The 4dδ level of FH⁹⁺ at R = 1.5 bohr

An electron in ℝ³ has H = −½Δ − 9/r_A − 1/r_B in atomic units, with A and B fixed 1.5 apart. In ξ = (r_A+r_B)/1.5 and η = (r_B−r_A)/1.5, 4dδ has axial angular momentum m = 2, one node in ξ and no node in η. We enclose the 4dδ eigenvalue E.

Bounds are rounded outwards (lower ones down, upper ones up). Gaps and percentages come from the printed numbers, unless stated otherwise.

At R = 0 the level is the 4d state of charge 10, at −25/8. At large R, 4dδ becomes A's n = 4 parabolic state with n₁ = 1, n₂ = 0, at −81/32.

With E = −(8/9)p², 2r_Ar_B(H−E) splits into
X = −∂(ξ²−1)∂ + 4/(ξ²−1) + p²(ξ²−1) − 15ξ on ξ > 1 and Y = −∂(1−η²)∂ + 4/(1−η²) + p²(1−η²) − 12η on |η| < 1.
Let α be X's second eigenvalue, and β Y's lowest. Both grow with p, and they cancel at the p of 4dδ. So any p and λ with α ≥ λ ≥ −β prove E ≥ −(8/9)p², and the reverse inequalities prove the reverse.

For a lower bound take p = 1.825 and λ = −5.3, and put ν = 15/2p = 300/73 and x = 3.65(ξ−1). Expand in Laguerre functions, f = x e^(−x/2) Σ cₖLₖ⁽²⁾(x), whose squared norms go as the binomials C(k+2,2). X is the diagonal 7.3(k+3/2) − ν(ν−1) − 15, plus D†D with D = x d/dx + x/2 − 227/73, minus 7.3/(x+7.3). D†D is a sum of squares that link neighbouring k. The last term is −1 plus more squares, since f²x/(x+7.3) is the minimum of (f−d)² + xd²/7.3 over a second series d with coefficients dₖ. Dropping the squares that reach k ≥ 3 can only lower X + 5.3. It leaves a diagonal tail ≥ 9.37 and this form, exact in the proof and rounded here:
−12.53c₀² − 15.69c₁² + 12.43c₂² + (2.110c₀ + 3c₁)² + 3(1.110c₁ + 4c₂)² + (c₀ − d₀)² + 3(c₁ − d₁)² + 6(c₂ − d₂)² + 0.4110(d₀ − d₁)² + 1.644(d₁ − d₂)².
Gaussian elimination, here and below on the exact form, gives the pivots 1.41 (d₀), −7.79 (c₀), 4.95 (d₁), 3.03 (c₁), 6.72 (d₂), 7.70 (c₂). Each negative one counts an eigenvalue under λ, and with one negative pivot, α ≥ −5.3.

On series Σ (2l+1)uₗPₗ⁽²⁾(η) of associated Legendre functions, Y − 5.3 has the form Σ C(l+2,4)[(2l+1)(l²+l−17.3)uₗ² + 12(l+3)(uₗ−uₗ₊₁)² + 3.330625(l+3)(l+4)(uₗ−uₗ₊₂)²/(2l+3)]. Dropping the squares that reach l ≥ 6 leaves a tail ≥ 24.7 and this symmetric 4×4 band matrix:
l | diagonal | to l+1 | to l+2 | pivot
2 | 17.77 | −60 | −14.27 | 17.8
3 | 312.2 | −360 | −77.71 | 110
4 | 1999 | −1260 | – | 468
5 | 6227 | – | – | 1045
With no negative pivot, β ≥ 5.3 and E ≥ −(8/9)(1.825)² ≥ −2.961.

For an upper bound keep every square, but set the coefficients with k ≥ 3 or l ≥ 6 to zero, which can only raise α and β. At p = 1.805, λ = −5.5 and ν = 1500/361, X + 5.5 gives
−12.78c₀² − 16.68c₁² + 9.960c₂² + (2.155c₀ + 3c₁)² + 3(1.155c₁ + 4c₂)² + 6(0.1551c₂)² + (c₀ − d₀)² + 3(c₁ − d₁)² + 6(c₂ − d₂)² + 0.4155(d₀ − d₁)² + 1.662(d₁ − d₂)² + 4.155d₂²,
with pivots 1.42 (d₀), −7.84 (c₀), 4.97 (d₁), 2.54 (c₁), 10.8 (d₂), −11.6 (c₂), so α < −5.5. Y − 5.5 gives Σ C(l+2,4)[(2l+1)(l²+l−17.5)uₗ² + 12(l+3)(uₗ−uₗ₊₁)² + 3.258025(l+3)(l+4)(uₗ−uₗ₊₂)²/(2l+3)], which is about −660 at (u₂, u₃, u₄, u₅) = (100, 26, 5, 1). So β < 5.5 and E < −2.896.

Keeping N Laguerre and L Legendre terms, and tuning p, gives these bounds on E. The spreads are the distances between the two bounds on α, and on β, at the true p.
N | L | α spread | β spread | lower | upper | gap/(−E) | time
0 | 0 | – | – | −6.46 | none | – | 9 ms
3 | 2 | 0.002 | 7 | −4.18 | −2.81 | 47% | 8 ms
3 | 4 | 0.002 | 0.2 | −2.941 | −2.914 | 0.93% | 9 ms
3 | 6 | 0.002 | 0.0004 | −2.91586 | −2.91554 | 0.011% | 9 ms
4 | 8 | 3×10⁻⁵ | 2×10⁻⁷ | −2.9156609 | −2.9156563 | 0.00016% | 10 ms
5 | 8 | 1×10⁻⁶ | 2×10⁻⁷ | −2.91565834 | −2.91565810 | 8.2×10⁻⁶% | 10 ms
The first row, with no squares, solves 10p + 7.5/p − 56.25/p² = 22. With long cuts but one whole group of squares omitted, the bound is −4.34 without 12(1−η) (49% too low), −3.56 without D†D (22% too low), −3.32 without p²(1−η²) (14% too low) and −2.964 without the differences of the dₖ (1.7% too low).

Uncertified, the eigenfunctions of X and Y for 4dδ have ⟨ξ⟩ = 2.350, ⟨ξ²⟩ = 6.714, ⟨η⟩ = 0.459 and ⟨η²⟩ = 0.291. So ⟨1/r_A⟩ = (4/3)(2.350 + 0.459)/(6.714 − 0.291) = 0.583, ⟨1/r_B⟩ = (4/3)(2.350 − 0.459)/(6.714 − 0.291) = 0.393. Their unrounded values give ⟨−½Δ⟩ = 2.73 and, by the virial theorem, dE/dR = 0.13.

Changing the number of η nodes from 0, cuts that reach a gap of 0.01% before rounding give:
level | ξ, η nodes | p | N | L | E
4dδ | 1, 0 | 1.8 | 4 | 6 | [−2.9158, −2.9156]
5fδ | 1, 1 | 1.5 | 4 | 7 | [−1.9652, −1.9651]
6gδ | 1, 2 | 1.3 | 5 | 7 | [−1.3940, −1.3939]
7hδ | 1, 3 | 1.1 | 6 | 8 | [−1.0255, −1.0254]
8iδ | 1, 4 | 0.94 | 7 | 8 | [−0.78391, −0.78384]